A pentagon in the magnetic field B = 8

The vertices are (0, 0), (1, 0), (3, 2), (1, 2) and (0, 1). Bound the lowest eigenvalue λ₁ of the continuum (−i∇ − A)², with curl A = B and hard walls.

Bounds, including that on |A|, are rounded outwards (lower ones down, upper ones up). Percentages come from the printed bounds.

The flux is 8×3.5/2π = 4.46 quanta. Take A = B(0.2x − 0.6y + 0.4, 0.4x − 0.2y − 0.2).

corner | A/B | squared
(0, 0) | (0.4, −0.2) | 0.2
(1, 0) | (0.6, 0.2) | 0.4
(3, 2) | (−0.2, 0.6) | 0.4
(1, 2) | (−0.6, −0.2) | 0.4
(0, 1) | (−0.2, −0.4) | 0.2

So |A| ≤ 0.633B, and by the triangle inequality no √λₙ moves faster than 0.633 per unit of B. If the bound so carried for level n exceeds Ritz value n − 1, Lehmann–Goerisch restores tight lower bounds below n. Each step thus spends at least one level. At B = 0, where Lehmann–Goerisch starts the chain from Liu's bound on a higher level, 6.8228 ≤ λ₁ ≤ 6.8230. Each row carries one bound to the next field, checks it against the Ritz value below it, and encloses λ₁ there.

at the old B | new B | carried bound | Ritz | λ₁
λ₃₁ ≥ 134.4 | 0.05 | (√134.4 − 0.03165)² ≥ 133.6 | λ₃₀ ≤ 129.5 | 6.822 to 6.824
λ₂₈ ≥ 125.9 | 0.1 | (√125.9 − 0.03165)² ≥ 125.1 | λ₂₇ ≤ 122.6 | 6.823 to 6.824
λ₂₇ ≥ 120.7 | 0.15 | (√120.7 − 0.03165)² ≥ 120.0 | λ₂₆ ≤ 116.7 | 6.823 to 6.824
λ₂₆ ≥ 115.4 | 0.3 | (√115.4 − 0.09495)² ≥ 113.3 | λ₂₅ ≤ 110.8 | 6.827 to 6.828
λ₂₄ ≥ 108.3 | 0.5 | (√108.3 − 0.1266)² ≥ 105.6 | λ₂₃ ≤ 103.8 | 6.834 to 6.835
λ₂₃ ≥ 102.7 | 0.65 | (√102.7 − 0.09495)² ≥ 100.7 | λ₂₂ ≤ 98.86 | 6.842 to 6.843
λ₂₂ ≥ 98.04 | 1 | (√98.04 − 0.22155)² ≥ 93.70 | λ₂₁ ≤ 92.45 | 6.869 to 6.870
λ₂₀ ≥ 90.66 | 1.15 | (√90.66 − 0.09495)² ≥ 88.86 | λ₁₉ ≤ 87.87 | 6.883 to 6.885
λ₁₉ ≥ 87.09 | 1.35 | (√87.09 − 0.1266)² ≥ 84.74 | λ₁₈ ≤ 83.81 | 6.907 to 6.908
λ₁₈ ≥ 83.36 | 1.55 | (√83.36 − 0.1266)² ≥ 81.06 | λ₁₇ ≤ 80.45 | 6.933 to 6.934
λ₁₇ ≥ 79.76 | 1.9 | (√79.76 − 0.22155)² ≥ 75.85 | λ₁₆ ≤ 74.96 | 6.989 to 6.990
λ₁₆ ≥ 74.58 | 2.05 | (√74.58 − 0.09495)² ≥ 72.94 | λ₁₅ ≤ 72.20 | 7.016 to 7.017
λ₁₅ ≥ 71.80 | 2.4 | (√71.80 − 0.22155)² ≥ 68.09 | λ₁₄ ≤ 67.30 | 7.087 to 7.088
λ₁₄ ≥ 67.04 | 3 | (√67.04 − 0.3798)² ≥ 60.96 | λ₁₃ ≤ 60.26 | 7.235 to 7.236
λ₁₃ ≥ 60.11 | 3.25 | (√60.11 − 0.15825)² ≥ 57.68 | λ₁₂ ≤ 57.38 | 7.306 to 7.307
λ₁₂ ≥ 57.04 | 3.5 | (√57.04 − 0.15825)² ≥ 54.67 | λ₁₁ ≤ 54.37 | 7.382 to 7.383
λ₁₁ ≥ 53.93 | 3.9 | (√53.93 − 0.2532)² ≥ 50.27 | λ₁₀ ≤ 49.98 | 7.515 to 7.516
λ₁₀ ≥ 49.81 | 4.4 | (√49.81 − 0.3165)² ≥ 45.44 | λ₉ ≤ 45.25 | 7.701 to 7.702
λ₉ ≥ 44.99 | 4.65 | (√44.99 − 0.15825)² ≥ 42.89 | λ₈ ≤ 42.67 | 7.801 to 7.802
λ₈ ≥ 42.48 | 5.55 | (√42.48 − 0.5697)² ≥ 35.37 | λ₇ ≤ 34.97 | 8.204 to 8.205
λ₇ ≥ 34.89 | 5.9 | (√34.89 − 0.22155)² ≥ 32.32 | λ₆ ≤ 31.89 | 8.377 to 8.378
λ₆ ≥ 31.83 | 6.4 | (√31.83 − 0.3165)² ≥ 28.35 | λ₅ ≤ 28.07 | 8.640 to 8.641
λ₅ ≥ 28.02 | 7.1 | (√28.02 − 0.4431)² ≥ 23.52 | λ₄ ≤ 23.26 | 9.039 to 9.040
λ₄ ≥ 23.21 | 8 | (√23.21 − 0.5697)² ≥ 18.04 | λ₃ ≤ 16.92 | 9.59930 to 9.59947

After 24 steps with 601 quintic functions (10 s), 9.59930 ≤ λ₁ ≤ 9.59947, a width of 0.0061% of the magnetic shift, which is about 9.59947 − 6.8228 = 2.77667. Also 12.45 ≤ λ₂ ≤ 12.46 and 16.91 ≤ λ₃ ≤ 16.92. The Landau bound λ₁ ≥ B reaches 83% of λ₁, and the diamagnetic bound, which is the field-free 6.8228, reaches 71%. Uncertified, the field-free state has the position covariance C ≈ [0.133, 0.061; 0.061, 0.116], so its shift B² det C/tr C ≈ 3.01 in the best linear gauge is 1.08 times the true one.